Bosons with frustrated hopping on the hyperkagome lattice at filling 1/2

Each site of the infinite hyperkagome lattice (corner-sharing triangles in three dimensions) holds any number of bosons, n = b†b. A site has 4 neighbours.
H = Σ_⟨ij⟩ K_ij + Σ u_i, with K_ij = b_i†b_j + h.c. and u = 15n(n − 1).
Bound e, the lowest energy per site at mean density ⟨n⟩ = 1/2.

Bounds and percentage ranges are rounded outwards (lower ends down, upper ends up). Gaps and other percentages come from the printed numbers.

Anderson's bound writes H as a sum of overlapping cluster Hamiltonians h, each at least its lowest level. Single bonds need no chemical potential here. Each h conserves N = Σ n, so small N can be diagonalized (levels at or near the minimum are rounded down, to certified floors). For the tail of large N, h is bounded by a sum of one-site floors, since ±K_ij ≤ n_i + n_j.
A bond has h = K₁₂ + ¼(u₁ + u₂). On |0, 2⟩, |1, 1⟩, |2, 0⟩ it is [15/2, √2, 0; √2, 0, √2; 0, √2, 15/2]. For N = 0…2 the lowest levels are 0, −1.0001, −0.5. For whole n the floor is 3.75n² − 4.75n ≥ 5n − 6 on each end, so h ≥ 5N − 12, which is at least 3 from N = 3 on. So e ≥ 2 × (−1.0001) ≥ −2.001.

For the star of bonds around a site, let h be 0.51u + 0.38n at the centre, plus the mean of 0.49u + 0.35n + 2K over its 4 neighbours. For N = 0…5 the lowest levels are 0, −0.777, −1.014, −1.0135, −0.773, 0.055. For whole n the floor is 7.65n² − 9.27n ≥ 3n − 4.62 on the centre and 1.8375n² − 2.25n ≥ 3n − 3.4125 on each of 4 tips, so h ≥ 3N − 18.27, which is at least −0.27 from N = 6 on. The stars add up to H with u replaced by u + 0.73n, so e ≥ −0.365 − 1.014 ≥ −1.379.

Trial states bound e from above. The best Gutzwiller product of one-site states that was found has probabilities P(0), P(1), … ≈ 0.501, 0.498, 0.001, <0.001, … with |⟨b⟩| = 0.53; its phases are optimized over a 6-site cell. From its unrounded amplitudes, on-site energy 0.035 and hopping −0.569 give e ≤ −0.534. Products of clusters of 2 sites, holding 1/4 of the bonds, give −0.551. Those of 3 sites, holding 1/2 of the bonds, give −0.564.

In the table, a cluster's bonds first have equal weights within a class, each with its share of its ends. Then each u, n and bond gets its own weight. The chemical potential is optimized for every entry. Sectors up to the listed N are certified one by one. A star's rim is the bonds among its tips. Gaps from the reweighted bounds to −0.564 are relative to T = 0.602, the size of the hopping energy in the cluster product.
clusters | sites | N ≤ | states in the largest sector | e ≥ (equal) | e ≥ (reweighted) | gap | seconds
bonds | 2 | 24 | 25 | −2.001 | −2.001 | 239% | 0.08
pairs of adjacent bonds | 3 | 5 | 21 | −1.534 | −1.533 | 161% | 0.09
triangles | 3 | 5 | 21 | −0.709 | −0.709 | 24% | 0.04
stars | 5 | 8 | 495 | −1.379 | −1.379 | 135% | 0.6
stars with their rims | 5 | 8 | 495 | −0.709 | −0.700 | 23% | 0.4

Once averaged over the lattice's symmetries, a state has the same ⟨n⟩, ⟨u⟩ and ⟨K⟩ throughout each class, and reweighting exploits that. The optimum of the equally weighted stars with their rims has these uncertified averages:
part | averages | its best share of the class's u or K
α: 1 site of degree 4 | ⟨n⟩ = 0.50, ⟨u⟩ = 0.000 | 0.28
β: 4 sites of degree 2 | ⟨n⟩ = 0.50, ⟨u⟩ = 0.056 | 0.72
4 bonds α–β | ⟨K⟩ = −0.06 | 0.68
2 bonds β–β | ⟨K⟩ = −1.00 | 0.32
After reweighting, ⟨u⟩ = 0.030 on sites and ⟨K⟩ = −0.36 on bonds. Leaving the weights of n, of u or of the bonds unoptimized gives −0.700, −0.700 or −0.702. With all weights free, also making equivalent sites agree on every P(n) up to n = 4 adds nothing visible. At the reweighted optimum (−0.700) the 5-site cluster has N = 2 and 3 with weights 0.50 and 0.50, and P(n) ≈ 0.501, 0.498, 0.001, <0.001, … on a site of degree 4, against 0.501, 0.498, 0.001, <0.001, … in the cluster product. Thus −0.700 ≤ e ≤ −0.564, and the Gutzwiller bound is too high by 4.9% to 28% of T.

With the hopping scaled by s, using reweighted stars with their rims:
s | e ≥ | Gutzwiller e ≤ | its largest |⟨b⟩|
1/4 | −0.169 | −0.127 | 0.51
1/2 | −0.342 | −0.258 | 0.52
3/4 | −0.519 | −0.394 | 0.53
5/4 | −0.884 | −0.678 | 0.54
3/2 | −1.071 | −0.827 | 0.55
2 | −1.455 | −1.138 | 0.57
As e is concave in s, the true hopping energy at s = 1 is at least (−1.455 + 0.564)/1 = −0.891 and at most (−0.564 + 0.169)/0.75 < −0.526.